Positive kernels for the spin-1 chain with XX couplings 4/(r + 1)² and short-range XX bonds

Each site n ∈ ℤ has a spin Sₙ of length 1 (ħ = 1), and

H = Σₙ Σᵣ J(r) (SˣₙSˣₙ₊ᵣ + SʸₙSʸₙ₊ᵣ) + Σₙ [0.5 (SˣₙSˣₙ₊₁ + SʸₙSʸₙ₊₁)],

with J(r) = 4/(r + 1)² for every r ≥ 1. Bound the ground-state energy per site, e, with no cut-off on the range.

Bounds are rounded outwards (lower ones down, upper ones up), and each term of a lower bound is rounded down. Gaps and percentages come from the printed numbers.

For a block of ℓ adjacent spins with total spin T, let Q(ℓ) = (Tˣ)² + (Tʸ)² ≥ 0. Summed over positions, it holds each pair at distance r < ℓ with weight 2(ℓ − r), and each [(Sˣₙ)² + (Sʸₙ)²] with weight ℓ. Since J = 1, 4/9, 1/4, 4/25, 1/9, 4/49, … is convex, the numbers a(ℓ) = [J(ℓ − 1) − 2J(ℓ) + J(ℓ + 1)]/2 are positive: a(4) = 37/1800, a(5) ≈ 0.00971, a(6) ≈ 0.00517, a(7) ≈ 0.00301, …. Per site, the sum of a(ℓ)Q(ℓ) over ℓ ≥ 4 is ½G(0) [(Sˣₙ)² + (Sʸₙ)²] + Σᵣ G(r) [SˣₙSˣₙ₊ᵣ + SʸₙSʸₙ₊ᵣ], where G equals J for r ≥ 3 and continues inwards along a straight line, G(2) = 17/50, G(1) = 43/100 and G(0) = 13/25. G is called a positive kernel because this operator is nonnegative.

Taking that operator out of H leaves J − G = 57/100 at r = 1 and 47/450 at r = 2, the short-range terms, and the self-energy −(13/50) [(Sˣₙ)² + (Sʸₙ)²]. This is the sum of the translates of

K = (107/200) (Sˣ₁Sˣ₂ + Sʸ₁Sʸ₂ + Sˣ₂Sˣ₃ + Sʸ₂Sʸ₃) + (47/450) (Sˣ₁Sˣ₃ + Sʸ₁Sʸ₃) − (13/150) [(Sˣ₁)² + (Sʸ₁)² + (Sˣ₂)² + (Sʸ₂)² + (Sˣ₃)² + (Sʸ₃)²],

and so at least K's lowest level per site. The sectors of K begin at −1.6021 for total Sᶻ = 0 (7 states), −1.489 for ±1 (6), −1.053 for ±2 (3) and −0.26 for ±3 (1). So e ≥ −1.6021.

A matrix-product state of bond dimension 24, with blocks of over 49 spins bounded piecewise by Cauchy–Schwarz, gives e ≤ −1.403. It has ⟨Q(4)⟩ = 1.28, ⟨Q(5)⟩ = 2.13, ⟨Q(6)⟩ = 1.71, ⟨Q(7)⟩ = 2.47 and ⟨Q(12)⟩ = 2.93. Its Σ a(ℓ)⟨Q(ℓ)⟩ over 4 ≤ ℓ ≤ 49 is 0.083, which is 42% of the gap from −1.403 down to −1.6021.

Using only blocks with ℓ ≥ 6 gives G(0), …, G(4) ≈ 0.258503, 0.2290, 0.1995, 0.1701, 0.1406, so J − G ≈ 0.7710, 0.2449, 0.0799, 0.0194. Sharing each remaining term unevenly among its copies on five spins gives

K = 0.34 (Sˣ₁Sˣ₂ + Sʸ₁Sʸ₂) + 0.2955 (Sˣ₂Sˣ₃ + Sʸ₂Sʸ₃) + 0.2955 (Sˣ₃Sˣ₄ + Sʸ₃Sʸ₄) + 0.34 (Sˣ₄Sˣ₅ + Sʸ₄Sʸ₅) + 0.19 (Sˣ₁Sˣ₃ + Sʸ₁Sʸ₃) − 0.1351 (Sˣ₂Sˣ₄ + Sʸ₂Sʸ₄) + 0.19 (Sˣ₃Sˣ₅ + Sʸ₃Sʸ₅) + 0.03995 (Sˣ₁Sˣ₄ + Sʸ₁Sʸ₄) + 0.03995 (Sˣ₂Sˣ₅ + Sʸ₂Sʸ₅) + 0.0194 (Sˣ₁Sˣ₅ + Sʸ₁Sʸ₅) + 0.06 [(Sˣ₁)² + (Sʸ₁)²] − 0.19 [(Sˣ₂)² + (Sʸ₂)²] + 0.1307 [(Sˣ₃)² + (Sʸ₃)²] − 0.19 [(Sˣ₄)² + (Sʸ₄)²] + 0.06 [(Sˣ₅)² + (Sʸ₅)²].

The lowest sectors of K begin at −1.4770 for total Sᶻ = 0, −1.473 for ±1, −1.407 for ±2 and −1.203 for ±3. So e ≥ −1.4770 − 0.0003 (rounding of the couplings) = −1.4773.

Below, couplings that fit in a cluster are bounded by minimizing over density matrices with equal left and right marginals. The longer ones are each set to their least value, about −1.414 J(r), or absorbed in a kernel that equals J at those distances. It is the straight line, or an optimized one that may hold any squares of weighted sums of 25 adjacent spins. A gap is the distance to −1.403 as a fraction of |e| ≈ 1.403.

spins | ΣJ beyond the cluster | bond by bond | gap | straight line | gap | optimized | gap | its time
3 | 1.1 | −2.931 | 109% | −1.578 | 12% | −1.537 | 9.6% | 0.07 s
4 | 0.89 | −2.860 | 104% | −1.529 | 9.0% | −1.506 | 7.3% | 0.1 s
5 | 0.73 | −2.419 | 72% | −1.477 | 5.3% | −1.459 | 4.0% | 0.5 s

Altogether −1.459 ≤ e ≤ −1.403. The lower bound comes from the table's optimized entry for five spins, by a separate certificate that is not printed. On five spins the optimized kernel leaves a gap of 0.056, 18 times smaller than the 1.016 from bounding far bonds one by one. The kernels there, and the uncertified means of SˣₙSˣₙ₊ᵣ + SʸₙSʸₙ₊ᵣ, are:

r | J | straight-line G | optimized G | mean with the optimized G | in the trial state
0 | – | 0.26 | 0.18 | – | –
1 | 1.0 | 0.23 | 0.14 | −1.145 | −1.108
2 | 0.44 | 0.20 | 0.12 | 0.943 | 0.845
3 | 0.25 | 0.17 | 0.11 | −0.941 | −0.749
4 | 0.16 | 0.14 | 0.11 | 1.109 | 0.677